Closed-form bounds for a C₁₉H₁₅ radical with three hexagons in the Hubbard model

The molecule is C₁₉H₁₅, with the SMILES C=Cc1cccc2c([CH]c3ccccc3)cccc12. Its 19 carbons, numbered in that order, have one π orbital each, and the 21 bonds are 1–2–…–15, 16–17–18–19, 3–19, 7–19, 8–16 and 10–15. The Hamiltonian is H = −t Σ hᵢⱼ + U Σ nᵢ↑nᵢ↓, where hᵢⱼ = Σσ (c†ᵢσ cⱼσ + h.c.) hops along a bond. Here t = 1 and U = 1, so energies are in units of t.

We bracket E₀, the lowest energy of this finite lattice model with 19 π electrons, from the bond graph and its spectrum. Working figures are rounded, while bounds come from interval arithmetic.

Bounds are rounded outwards (lower ones down, upper ones up), and working figures to the nearest. Gaps and percentages come from the printed bounds.

The graph is bipartite, with the 10 atoms 1, 3, 5, 7, 9, 11, 13, 15, 16 and 18 on one sublattice and nine on the other, so by Lieb's theorem the ground state has spin 1/2. Its adjacency matrix A has one zero eigenvalue, and the others are ±x, where y = x² solves y⁹ − 21y⁸ + 182y⁷ − 852y⁶ + 2370y⁵ − 4057y⁴ + 4265y³ − 2643y² + 866y − 111 = 0. So x = 2.4239, 2.1320, 1.8063, 1.4883, 1.3332, 1 (three times) and 0.5688. Dropping the repulsion gives E₀ ≥ −2Σx ≥ −25.506.

Langer and Mattis's bound splits H − 4.75 by spin, into two copies of Tσ + 0.25Σsᵢ(nᵢσ − ½), where Tσ is one spin's hopping and sᵢ = 2nᵢ,−σ − 1 = ±1 is conserved. With s the diagonal matrix of those signs, each is at least −½tr√(A² + 0.0625 − 0.25(As + sA)). Changing sign on one sublattice reverses only the last term, so by concavity it can be dropped:
E₀ ≥ 4.75 − tr√(A² + 0.0625) ≈ 4.75 − 2(2.4368 + 2.1466 + 1.8235 + 1.5092 + 1.3564 + 3×1.0308 + 0.6213) − 0.25 = −21.4724, and the certified bound is E₀ ≥ −21.473.

Counting closed walks avoids the eigenvalues. From tr A² = 42, Jensen's inequality gives E₀ ≥ 4.75 − 19√(42/19 + 0.0625) ≥ −23.896. The graph has 21 bonds, 28 two-bond paths, 38 three-bond paths, five three-armed stars and three 6-cycles, so tr A⁴ = 2×21 + 4×28 = 154 and tr A⁶ = 2×21 + 12×28 + 6×38 + 12×5 + 12×3 = 702. The Gauss rule with these moments of y = x² has nodes at the roots of 581y² − 3435y + 2884, 1.0132 and 4.8990, with weights 13.1457 and 5.8543. It can only overestimate √(y + 0.0625), whose fourth derivative is negative, so E₀ ≥ −21.925, which recovers 81% of the 2.423 that Jensen lost.

For upper bounds, let the two spins fill the negative levels of −A with opposite staggered potentials ±Δ. At Δ = 0.05, with ω = √(x² + Δ²), each eigenvalue ±x contributes −x²/ω to the hopping energy and Δ/ω to the total staggered moment.

x | eigenvalues | ω | x²/ω | Δ/ω
2.4239 | 2 | 2.4244 | 2.4234 | 0.0206
2.1320 | 2 | 2.1326 | 2.1314 | 0.0234
1.8063 | 2 | 1.8070 | 1.8056 | 0.0277
1.4883 | 2 | 1.4891 | 1.4875 | 0.0336
1.3332 | 2 | 1.3341 | 1.3323 | 0.0375
1.0000 | 6 | 1.0012 | 0.9988 | 0.0499
0.5688 | 2 | 0.5710 | 0.5666 | 0.0876
0.0000 | 1 | 0.0500 | 0.0000 | 1.0000

The hopping energy is −25.4864, and the moment per atom is m = 0.09264. Each atom's double occupancy is (1 − mᵢ²)/4, and uneven moments only lower the total, so this spin-density wave's repulsion is at most 4.75(1 − m²) ≈ 4.7092, and E₀ ≤ −20.777. A self-consistent unrestricted determinant reaches −20.809, with |n↑ − n↓| = 0.40 (9), 0.18 (16), 0.17 (18), 0.11 (11, 15), 0.10 (13), 0.05 (1, 7, 8), 0.04 (3, 5, 17), 0.03 (10, 12, 14) and 0.02 (2, 4, 6, 19) on the atoms in brackets.

A product of singlets puts the six-electron ground state on the hexagons {3, 4, 5, 6, 7, 19} and {10, 11, 12, 13, 14, 15} (at most −6.6011 each) and the two-electron one on 1–2, 8–16 and 17–18 (0.5 − √4.25 = −1.5616 each), and leaves one electron on atom 9. The other six bonds average to zero, so E₀ ≤ −17.886.

With the unrestricted determinant, −21.473 ≤ E₀ ≤ −20.809, a gap of 3.2% of that state's binding energy from separate atoms. Redoing the closed-form constructions at other U gives:

U | E₀ ≥ | ≤ spin-density wave | ≤ product of singlets | gap to the best of these
0.5 | −23.374 | −23.136 | −19.847 | 1.0%
2 | −18.289 | −16.127 | −14.527 | 13%
4 | −13.789 | −9.688 | −9.822 | 40%
8 | −8.890 | −5.135 | −5.512 | 61%
16 | −4.986 | −2.610 | −2.859 | 74%